Charge transfer with seven strictly correlated electrons on 8 sites of a triangular lattice

A finite lattice model has seven electrons, at most two per site. Along two unit vectors at 60°, the sites are A (1,0), B (2,0), C (0,1), D (1,1), E (2,1), F (0,2), G (1,2), H (0,3):

   A B
  C D E
   F G
    H

The softened Coulomb pair energy 200/√(r² + 1) is rounded to w = 141, 100, 89, 71 at squared distances r² = 1, 3, 4, 7. A pair on one site has w = 200. For 0 ≤ x ≤ 1 the mean occupations are ρ = A 0.3 + x, B 0.5, C 0.4 + x, D 1, E 0.9, F 0.9, G 2 − x, H 1 − x. A plan is a mixture of configurations (lists of occupied sites) with these means, and V(x) is the least mean repulsion of any plan.

The pair energies are
    A   B   C   D   E   F   G   H
A 200 141 141 141 100 100  89  71
B     200 100 141 141  89 100  71
C         200 141  89 141 100  89
D             200 141 141 141 100
E                 200 100 141  89
F                     200 141 141
G                         200 141
H                             200

Lower bounds. For a potential u on the sites, let c be the least of repulsion minus summed u over the 1016 configurations. Averaging over a plan gives V(x) ≥ c + Σ u_i ρ_i(x), a line of slope u_A + u_C − u_G − u_H. Each u below is optimal at the stated x, and a configuration that attains c is in brackets.
1. At x = 0, u = (0, 52, 70, 256, 152, 204, 274, 82) has c = 2630 − 1242 = 1388 (ADEFGGH) and Σuρ = 1260.4 − 286x, so V ≥ 2648.4 − 286x.
2. At x = 1, u = (210, 151, 251, 326, 140, 192, 169, 0) has c = 2618 − 1498 = 1120 (AACDEFG) and Σuρ = 1201.7 + 292x, so V ≥ 2321.7 + 292x.
3. Lines 1 and 2 cross at x ≈ 0.57, where u = (81, 81, 99, 256, 122, 156, 181, 0) has c = 2559 − 976 = 1583 (ABCDEFG) and Σuρ = 972.6 − x, so V ≥ 2555.6 − x.
4. Lines 1 and 3 cross at x ≈ 0.33, where u = (11, 22, 29, 201, 92, 133, 192, 0) has c = 2460 − 651 = 1809 (ABDEFGH) and Σuρ = 813.4 − 152x, so V ≥ 2622.4 − 152x.
5. Lines 2 and 3 cross at x ≈ 0.80, where u = (140, 81, 181, 267, 122, 185, 181, 0) has c = 2618 − 1216 = 1402 (AACDEFG) and Σuρ = 1060.2 + 140x, so V ≥ 2462.2 + 140x.
6. Lines 1 and 4 cross at x ≈ 0.19, where u = (0, 22, 70, 226, 122, 174, 244, 52) has c = 2526 − 958 = 1568 (ACDEGGH) and Σuρ = 1071.4 − 226x, so V ≥ 2639.4 − 226x.
7. Lines 3 and 4 cross at x ≈ 0.44, where u = (33, 33, 51, 208, 81, 133, 181, 0) has c = 2478 − 687 = 1791 (ABCDGGH) and Σuρ = 809.4 − 97x, so V ≥ 2600.4 − 97x.
8. Lines 3 and 5 cross at x ≈ 0.66, where u = (111, 81, 152, 256, 122, 156, 181, 0) has c = 2559 − 1059 = 1500 (ABCDEFG) and Σuρ = 1002.8 + 82x, so V ≥ 2502.8 + 82x.
9. Lines 2 and 5 cross at x ≈ 0.92, where u = (173, 114, 214, 289, 110, 185, 169, 0) has c = 2618 − 1313 = 1305 (AACDEFG) and Σuρ = 1087 + 218x, so V ≥ 2392 + 218x.
10. Lines 4 and 6 cross at x ≈ 0.23, where u = (0, 11, 40, 190, 81, 144, 203, 11) has c = 2560 − 762 = 1798 (ABDFGGH) and Σuρ = 831 − 174x, so V ≥ 2629 − 174x.
11. Lines 3 and 7 cross at x ≈ 0.47, where u = (65, 65, 83, 240, 106, 140, 181, 0) has c = 2618 − 955 = 1663 (ABCDFGG) and Σuρ = 908.6 − 33x, so V ≥ 2571.6 − 33x.
12. Lines 3 and 8 cross at x ≈ 0.64, where u = (81, 81, 122, 256, 122, 156, 181, 0) has c = 2559 − 999 = 1560 (ABCDEFG) and Σuρ = 981.8 + 22x, so V ≥ 2541.8 + 22x.

Upper bounds. At both ends, and wherever the highest line changes, a plan attains it:
x = 0: 0.3 ADEFGGH + 0.3 BDEFGGH + 0.2 CDEFGGH + 0.1 BCDEGGH + 0.1 BCDFGGH costs 0.3·2630 + 0.3·2682 + 0.2·2700 + 0.1·2548 + 0.1·2600 = 2648.4.
Lines 1 and 6, x = 9/60 = 0.15: 0.45 ADEFGGH + 0.15 BCDEFGG + 0.15 BCDEFGH + 0.1 BCDEGGH + 0.1 BCDFGGH + 0.05 CDEFGGH costs 0.45·2630 + 0.15·2670 + 0.15·2478 + 0.1·2548 + 0.1·2600 + 0.05·2700 = 2605.5.
Lines 6 and 10, x = 10.4/52 = 0.2: 0.4 ADEFGGH + 0.2 BCDEFGG + 0.2 BCDEFGH + 0.1 ACDEGGH + 0.1 BCDFGGH costs 0.4·2630 + 0.2·2670 + 0.2·2478 + 0.1·2526 + 0.1·2600 = 2594.2.
Lines 10 and 4, x = 6.6/22 = 0.3: 0.3 BCDEFGH + 0.2 ACDEFGG + 0.2 ADEFGGH + 0.1 ABDFGGH + 0.1 ACDEGGH + 0.1 BCDEFGG costs 0.3·2478 + 0.2·2659 + 0.2·2630 + 0.1·2560 + 0.1·2526 + 0.1·2670 = 2576.8.
Lines 4 and 7, x = 22/55 = 0.4: 0.4 ACDEFGG + 0.3 BCDEFGH + 0.1 ABDEFGH + 0.1 ABDFGGH + 0.1 ACDEGGH costs 0.4·2659 + 0.3·2478 + 0.1·2460 + 0.1·2560 + 0.1·2526 = 2561.6.
Lines 7 and 11, x = 28.8/64 = 0.45: 0.45 ACDEFGG + 0.25 BCDEFGH + 0.15 ABDEFGH + 0.1 ABCDGGH + 0.05 ACDEFGH costs 0.45·2659 + 0.25·2478 + 0.15·2460 + 0.1·2478 + 0.05·2478 = 2556.75.
Lines 11 and 3, x = 16/32 = 0.5: 0.3 ACDEFGG + 0.2 BCDEFGH + 0.1 ABCDFGG + 0.1 ABCEFGG + 0.1 ABDEFGH + 0.1 ACDDEGH + 0.1 ACDEFGH costs 0.3·2659 + 0.2·2478 + 0.1·2618 + 0.1·2484 + 0.1·2460 + 0.1·2578 + 0.1·2478 = 2555.1.
Lines 3 and 12, x = 13.8/23 = 0.6: 0.2 ABCDEFG + 0.2 ACDEFGG + 0.2 ACDEFGH + 0.1 ABCDFGG + 0.1 ABCEFGG + 0.1 ACDDEGH + 0.1 BCDEFGH costs 0.2·2559 + 0.2·2659 + 0.2·2478 + 0.1·2618 + 0.1·2484 + 0.1·2578 + 0.1·2478 = 2555.
Lines 12 and 8, x = 39/60 = 0.65: 0.3 ABCDEFG + 0.25 ACDEFGH + 0.2 ACDEFGG + 0.1 ABCDFGG + 0.05 ABCEFGG + 0.05 ACDDEGH + 0.05 BCCDEGH costs 0.3·2559 + 0.25·2478 + 0.2·2659 + 0.1·2618 + 0.05·2484 + 0.05·2578 + 0.05·2444 = 2556.1.
Lines 8 and 5, x = 40.6/58 = 0.7: 0.4 ABCDEFG + 0.2 ACDEFGG + 0.2 ACDEFGH + 0.1 ABCDFGG + 0.1 ACCDEGH costs 0.4·2559 + 0.2·2659 + 0.2·2478 + 0.1·2618 + 0.1·2474 = 2560.2.
Lines 5 and 9, x = 70.2/78 = 0.9: 0.4 ABCDEFG + 0.2 AACDEFG + 0.2 ACCDEFG + 0.1 ABCDFGG + 0.1 ACCDEGH costs 0.4·2559 + 0.2·2618 + 0.2·2659 + 0.1·2618 + 0.1·2474 = 2588.2.
Lines 9 and 2, x = 70.3/74 = 0.95: 0.4 ABCDEFG + 0.25 AACDEFG + 0.25 ACCDEFG + 0.05 ABCCDGG + 0.05 ABCCDGH costs 0.4·2559 + 0.25·2618 + 0.25·2659 + 0.05·2647 + 0.05·2478 = 2599.1.
x = 1: 0.3 AACDEFG + 0.3 ABCDEFG + 0.2 ACCDEFG + 0.1 ABCCDEG + 0.1 ABCCDFG costs 0.3·2618 + 0.3·2559 + 0.2·2659 + 0.1·2618 + 0.1·2670 = 2613.7.
Mixing neighbouring plans attains it in between, so V is exact throughout. Its greatest sag below its end-to-end chord is 76.04, and relative to that the largest gap was 90% with 2 lines, 25% with 3 or 4, 3.5% with 5, 3.1% with 6, 2.9% with 7, 2.5% with 8, 2.0% with 9, 1.4% with 10 and 1.1% with 11.

At a kink two potentials are optimal, so their difference stops a combination of counts n from fluctuating:
x | slope | in every optimal plan
0.15 | −286 → −226 | n(AC) = 1
0.2 | −226 → −174 | 41n(A) + 30n(B) + 11n(CF) + 5n(D) = 57, and also n(AB) = 1
0.3 | −174 → −152 | n(ABDE) = 3
0.4 | −152 → −97 | 33n(AC) + 22n(B) + 18n(D) + 11n(FH) = 95, and also n(ABC) = 2
0.45 | −97 → −33 | 32n(GH) + 25n(F) + 7n(E) = 96, and also n(EGH) = 3
0.5 | −33 → −1 | n(GH) = 2
0.6 | −1 → 22 | n(C) = 1
0.65 | 22 → 82 | n(AC) = 2
0.7 | 82 → 140 | 29n(ACF) + 11n(D) = 98
0.9 | 140 → 218 | 45n(EG) + 33n(FH) + 11n(D) = 134, and also n(EG) = 2
0.95 | 218 → 292 | 37n(GH) + 30n(F) + 7n(E) = 74, and also n(EGH) = 2
For any bias b between 140 and 218, V(x) − bx is least at x = 0.9.